Weighted clusters for the spin-1/2 Heisenberg model in a field on the bilayer square lattice, J = (1, 1), h = 3.5

Spins 1/2 sit on the infinite bilayer square lattice. Its 2D cell has two sites (A1, A2), and A1(1,0) is A1 shifted by (1,0) cells. Each cell's five bonds form two symmetry classes:
class 1, J₁ = 1: A1–A1(1,0), A1–A1(0,1), A2–A2(1,0), A2–A2(0,1) (in a layer, making separate nets)
class 2, J₂ = 1: A1–A2 (rungs, making dimers)
H = Σ J Sᵢ·Sⱼ − h Σ Sᶻᵢ counts each bond once, with h = 3.5 and ħ = 1. Bound the ground-state energy per site, e.

Bounds are rounded outwards (lower ones down, upper ones up), and a tiny safety margin can shift even round values. Unless stated otherwise, gaps and percentages come from the printed numbers.

Let c₁, c₂ be the means of ⟨S·S⟩ over each class and m that of ⟨Sᶻ⟩ over the sites. Then e = 2c₁ + 0.5 c₂ − 3.5 m. Let each bond take the field 0.7 |J| from each end. One bond splits by its total Sᶻ, with levels −0.75, 0.25, −0.45, 0.95. Term by term, e ≥ −(5/2) × 0.75 = −1.8750.

Any state bounds e from above. These repeat a unit along the given cell vectors, perhaps with commuting or disjoint gates on top, so that interval arithmetic can evaluate them on the infinite lattice.
optimized unit | repeated by | e ≤
four unentangled spins | (1,1) (1,−1) | −1.2375 + 10⁻⁶
four spins with 10 commuting gates exp(−iθSᶻSᶻ), one a bond, in local axes | (1,1) (1,−1) | −1.2733
one 16-site cluster | (2,−2) (1,3) | −1.2673
one 16-site cluster joined by four 4-site gates | (2,2) (2,−2) | −1.2816

For Anderson's cluster bound, spread one cell's total couplings, 4 for c₁, 1 for c₂ and −7 for m, over the matching terms in a cluster, to make an operator W. Averaged over its symmetry copies, ⟨W⟩ = 2e in the ground state, so e ≥ λ/2 for its lowest eigenvalue λ. The weights can be tuned, and other terms added with weights that cancel over equivalent places, since neither changes that average. These are six of 43 clusters tried with tuned weights, each the best trade-off of bound and simplicity in its size range, except III, picked as a weaker contrast:
I, A1 with four of its five neighbours: A1, A1(−1,0), A1(0,1), A1(0,−1), A2
II, A1 with its five neighbours and one further site: A1, A1(−1,0), A1(1,0), A1(0,1), A1(0,−1), A2, A2(−1,0)
III, a class-1 square with four of its twelve neighbours: A1, A1(1,0), A1(1,1), A1(0,1), A2, A2(1,0), A2(0,1), A2(1,1)
IV, A1 with its five neighbours and three further sites: A1, A1(−1,0), A1(1,0), A1(0,1), A1(0,−1), A2, A2(−1,0), A1(−1,1), A1(−1,−1)
V, a class-1 bond with its eight neighbours and two further sites: A1, A1(1,0), A2, A2(1,0), A1(−1,0), A1(2,0), A2(−1,0), A2(2,0), A1(0,1), A1(0,−1), A1(1,1), A1(1,−1)
VI, A1 with its five neighbours and eight further sites: A1, A2, A1(1,0), A1(−1,0), A1(0,1), A1(0,−1), A1(1,1), A1(1,−1), A1(−1,1), A1(−1,−1), A2(1,0), A2(−1,0), A2(0,1), A2(0,−1)

The table has certified lower bounds on e, with the number of free weights in brackets. The gap is from a row's best bound to the best trial state's energy, relative to that energy's magnitude, 1.2816.
cluster | sites | bonds by class | equal weights | tuned weights | added pair terms | added three-site terms | gap | seconds
I | 5 | 3+1 | −1.9926 | −1.4251 (4) | −1.4251 (8) | −1.4251 (14) | 11% | 0.2
II | 7 | 5+2 | −1.7537 | −1.3645 (9) | −1.3534 (27) | −1.3526 (80) | 5.5% | 1
III | 8 | 8+4 | −1.3934 | none free | none free | none free | 8.7% | 0.6
IV | 9 | 9+2 | −1.5431 | −1.3496 (12) | −1.3351 (44) | −1.3292 (178) | 3.7% | 17
V | 12 | 12+4 | −1.4730 | −1.3290 (10) | −1.3160 (42) | −1.3142 (199)* | 2.5% | 48
VI | 14 | 16+5 | −1.4606 | −1.3238 (7) | −1.3134 (27) | not run | 2.5% | 14
A * marks a search that stopped early. On VI, tuned weights close 76% of the gap from −1.4606 and added pair terms 5.8%. The 7 sites of II beat the 8 of III by 0.0408.

Number the sites of V from 1 to 12. Each row's terms share its weight evenly.
for | terms | equal weight | mean in a ground state of that W | tuned weight
c₁ | 1–2 | 1/3 | −0.317 | 0.98
c₁ | 1–5, 2–6 | 2/3 | −0.214 | 0.78
c₁ | 1–9, 1–10, 2–11, 2–12 | 4/3 | −0.233 | 1.57
c₁ | 3–4 | 1/3 | −0.128 | 0.21
c₁ | 3–7, 4–8 | 2/3 | 0.022 | 0.24
c₁ | 9–11, 10–12 | 2/3 | 0.113 | 0.22
c₂ | 1–3, 2–4 | 0.5 | −0.344 | 0.89
c₂ | 5–7, 6–8 | 0.5 | 0.142 | 0.11
m | 1, 2 | −7/6 | −0.023 | −3.85
m | 3, 4 | −7/6 | 0.292 | −1.06
m | 5, 6 | −7/6 | 0.437 | −0.56
m | 7, 8 | −7/6 | 0.451 | −0.24
m | 9, 10, 11, 12 | −7/3 | 0.422 | −1.29
Equal weights let m be −0.023 on site 1 but 0.451 on the equivalent site 7. Tuning gives these two terms the weights −1.9 and −0.12, and both means become 0.282 in a mixture of the tuned W's lowest states. For total Sᶻ = 1, 2, 3, 4, 5, W's lowest levels are −2.5138, −2.6130, −2.6581, −2.6578, −2.5789, and no other sector goes below the least of them. With these rounded weights, interval Cholesky factorization proves W ≥ −2.6581, so e ≥ −1.3291. The table's −1.3290 comes from a separate certificate, with the weights tuned to seven decimals.

That optimum still tells apart operators that the lattice makes equivalent. Added terms equalize the sets (a), (b) and (c) in turn, each the best of up to four tried, using six of the 32 further free weights.
set | added terms | mean just before its turn | weight
(a) | SˣSˣ + SʸSʸ on 1–4, 2–3 | 0.157 | −0.31
(a) | SˣSˣ + SʸSʸ on 1–7, 2–8 | 0.147 | −0.51
(a) | SˣSˣ + SʸSʸ on 3–5, 4–6 | 0.181 | 0.29
(a) | SˣSˣ + SʸSʸ on 3–9, 3–10, 4–11, 4–12 | 0.174 | 0.53
(b) | SˣSˣ + SʸSʸ on 1–11, 1–12, 2–9, 2–10 | 0.158 | −0.56
(b) | SˣSˣ + SʸSʸ on 5–9, 5–10, 6–11, 6–12 | 0.188 | 0.56
(c) | SˣSˣ + SʸSʸ on 1–6, 2–5 | 0.152 | −0.31
(c) | SˣSˣ + SʸSʸ on 3–8, 4–7 | 0.169 | 0.04
(c) | SˣSˣ + SʸSʸ on 9–10, 11–12 | 0.188 | 0.27
The 13 earlier weights are now 0.93, 0.99, 1.99, 0.02, 0.05, 0.02, 0.96, 0.04, −4.9, −0.49, −0.49, −0.16, −0.96. With this rounding, W ≥ −2.6347, so e ≥ −1.3174, a gain of 0.0117. With unrounded weights, the three steps bring 42%, 32% and 26% of the gain. The table's −1.3160 comes from a separate certificate, with all 42 free weights tuned to seven decimals.

The best lower bound is the table's entry for VI with added pair terms, whose certificate isn't printed. So −1.3134 ≤ e ≤ −1.2816, which is 0.0441 to 0.0759 below the unentangled state's −1.2375. Diagonalizing 16 sites with periods (2,2) (2,−2) gives an uncertified −1.3066.
uncertified mean | optimum of cluster VI | best trial state | difference × coefficient in e
c₁ | −0.1253 | −0.0842 | 0.0822
c₂ | −0.1161 | −0.0866 | 0.0148
m | 0.2870 | 0.3057 | −0.0655
The last column adds up to 0.0315, which differs from cluster VI's gap of 0.0318 owing to rounding.

Retuning cluster V, without added terms, at other values of h gives these bounds, beside its uncertified means:
h | e ≥ | c₁ | c₂ | m
0.5 | −0.8746 | −0.35 | −0.34 | 0.03
1.5 | −0.9420 | −0.32 | −0.31 | 0.10
2.5 | −1.0915 | −0.25 | −0.24 | 0.19
4.5 | −1.6667 | 0.08 | 0.08 | 0.41
5.5 | −2.1251 | 0.25 | 0.25 | 0.50
7.5 | −3.1251 | 0.25 | 0.25 | 0.50
Used as a trial state at another h, the original ground state has energy e + (−m)(h − 3.5), which can't be below that row's bound. Since e ≤ −1.2816, h = 4.5 gives m ≤ (−1.6667 + 1.2816)/(−1) ≤ 0.386 and h = 2.5 gives m ≥ (−1.0915 + 1.2816)/1 ≥ 0.190.